Gap of an XYZ ferromagnet at its factorizing field on the breathing pyrochlore lattice

Spins ½ sit on the breathing pyrochlore lattice (each site has 3 up-tetrahedron bonds and 3 down-tetrahedron bonds). H sums a term h over the bonds: P + (3/2)Q on up-tetrahedron bonds and 2P + 3Q on down-tetrahedron bonds, where P projects on 2|↑↑⟩ − 3|↓↓⟩ and Q on the singlet. Bound the least nonzero level Δ in the limit of large tori.

All bounds are rounded outwards (lower ones down, upper ones up). The percentage width comes from the printed bounds.

In Pauli matrices, h = 5/8 − (63/104)XX′ − (15/104)YY′ − (1/8)ZZ′ − (5/52)(Z + Z′) on up-tetrahedron bonds and h = 5/4 − (63/52)XX′ − (15/52)YY′ − (1/4)ZZ′ − (5/26)(Z + Z′) on down-tetrahedron bonds. The two uniform products of |↑⟩ ± (√6/3)|↓⟩ have zero energy, and overlap by 1/5 per site.

Upper bounds. Call one ground state's spin 0 and the orthogonal spin 1. Then h on up-tetrahedron bonds gives 01 the energy 63/52 and 11 the energy 1/13, with amplitude −15/52 for 01 ↔ 10 and −√6/13 for 01 ↔ 11; h on down-tetrahedron bonds gives 01 the energy 63/26 and 11 the energy 2/13, with amplitude −15/26 for 01 ↔ 10 and −2√6/13 for 01 ↔ 11. Waves of a few flips become orthogonal to both ground states on large tori. One flip spread evenly over all sites costs 3 × 12/13 + 3 × 24/13 = 108/13. The normalized uniform waves of one flip, two on up-tetrahedron bonds and two on down-tetrahedron bonds have the matrix [[108/13,−6/13,−12/13], [−6/13,238/13,0], [−12/13,0,385/26]], whose lowest level gives Δ ≤ 8.16. Bloch waves of all configurations within 1, 2 moves of one flip (16, 96 per cell, 0.07 s) give 8.16, 8.15, and 97.5% of the best one's weight is on single flips. Allowing up to 4 moves gains nothing in the first 3 digits.

Lower bounds come from H² ≥ γH. In H², products of disjoint bonds are ≥ 0, and adjacent ones obey {h,h′} ≥ −c(h + h′), with c set by the worse parity sector of three spins:
down-tetrahedron then down-tetrahedron, on ↓↑↑, ↑↓↑, ↑↑↓, ↓↓↓: h + h′ = [[55,−39,0,−24], [−39,78,−39,0], [0,−39,55,−24], [−24,0,−24,72]]/26, {h,h′} = [[1248,−2145,2097,−1800], [−2145,3042,−2145,1872], [2097,−2145,1248,−1800], [−1800,1872,−1800,2592]]/676, c = 0.5937 ≤ 0.594
down-tetrahedron then up-tetrahedron, on ↓↑↑, ↑↓↑, ↑↑↓, ↓↓↓: h + h′ = [[94,−78,0,−24], [−78,117,−39,0], [0,−39,71,−48], [−24,0,−48,108]]/52, {h,h′} = [[1248,−2145,2097,−1800], [−2145,3042,−2145,1872], [2097,−2145,1248,−1800], [−1800,1872,−1800,2592]]/1352, c = 0.4214 ≤ 0.422
up-tetrahedron then up-tetrahedron, on ↓↑↑, ↑↓↑, ↑↑↓, ↓↓↓: h + h′ = [[55,−39,0,−24], [−39,78,−39,0], [0,−39,55,−24], [−24,0,−24,72]]/52, {h,h′} = [[1248,−2145,2097,−1800], [−2145,3042,−2145,1872], [2097,−2145,1248,−1800], [−1800,1872,−1800,2592]]/2704, c = 0.2969 ≤ 0.297
Also h ≤ h² ≤ (3/2)h on up-tetrahedron bonds and 2h ≤ h² ≤ 3h on down-tetrahedron bonds. So the weakest bonds, the down-tetrahedron ones, are left with γ = 2 − 6 × 0.422 − 4 × 0.594 ≈ −2.9, which proves nothing.

Knabe's argument squares the star of bonds at each site, which counts each adjacent pair once and each h² twice. The star of 6 has gap ≥ 1.176. Then the weakest bonds, the down-tetrahedron ones, are left with γ = 1.176 + 1.176 − 3 ≈ −0.65, which proves nothing.
The triangles of bonds have gap 21/13 or 42/13. Square each instead, correct the count of h², and pay c for the adjacent pairs left over. Then the weakest bonds, the up-tetrahedron ones, are left with γ = 2 × 21/13 − 3/2 − 6 × 0.422 ≈ −0.80, which proves nothing.

A semidefinite program instead splits H² − γH, sharing out its nearby products and each P and Q among clusters so that every cluster's operator is ≥ 0:
clusters added | shapes so far | unknown weights | Δ ≥ | seconds
three connected sites | 3 | 8 | 1.72 | 0.04
a site with its neighbours and all their mutual bonds | 4 | 28 | 3.26 | 0.2
loops of 3 and 6 sites | 5 | 36 | 4.61 | 0.3
all connected sets of 4 | 13 | 88 | 4.61 | 0.4
all connected sets of 5 | 29 | 316 | 6.51 | 1
two loops with a common bond, up to 7 sites | 31 | 368 | 7.64 | 2
Without the products of disjoint bonds, the last row would give 3.11.

So 7.64 ≤ Δ ≤ 8.15, a width of 6.3% of the upper bound.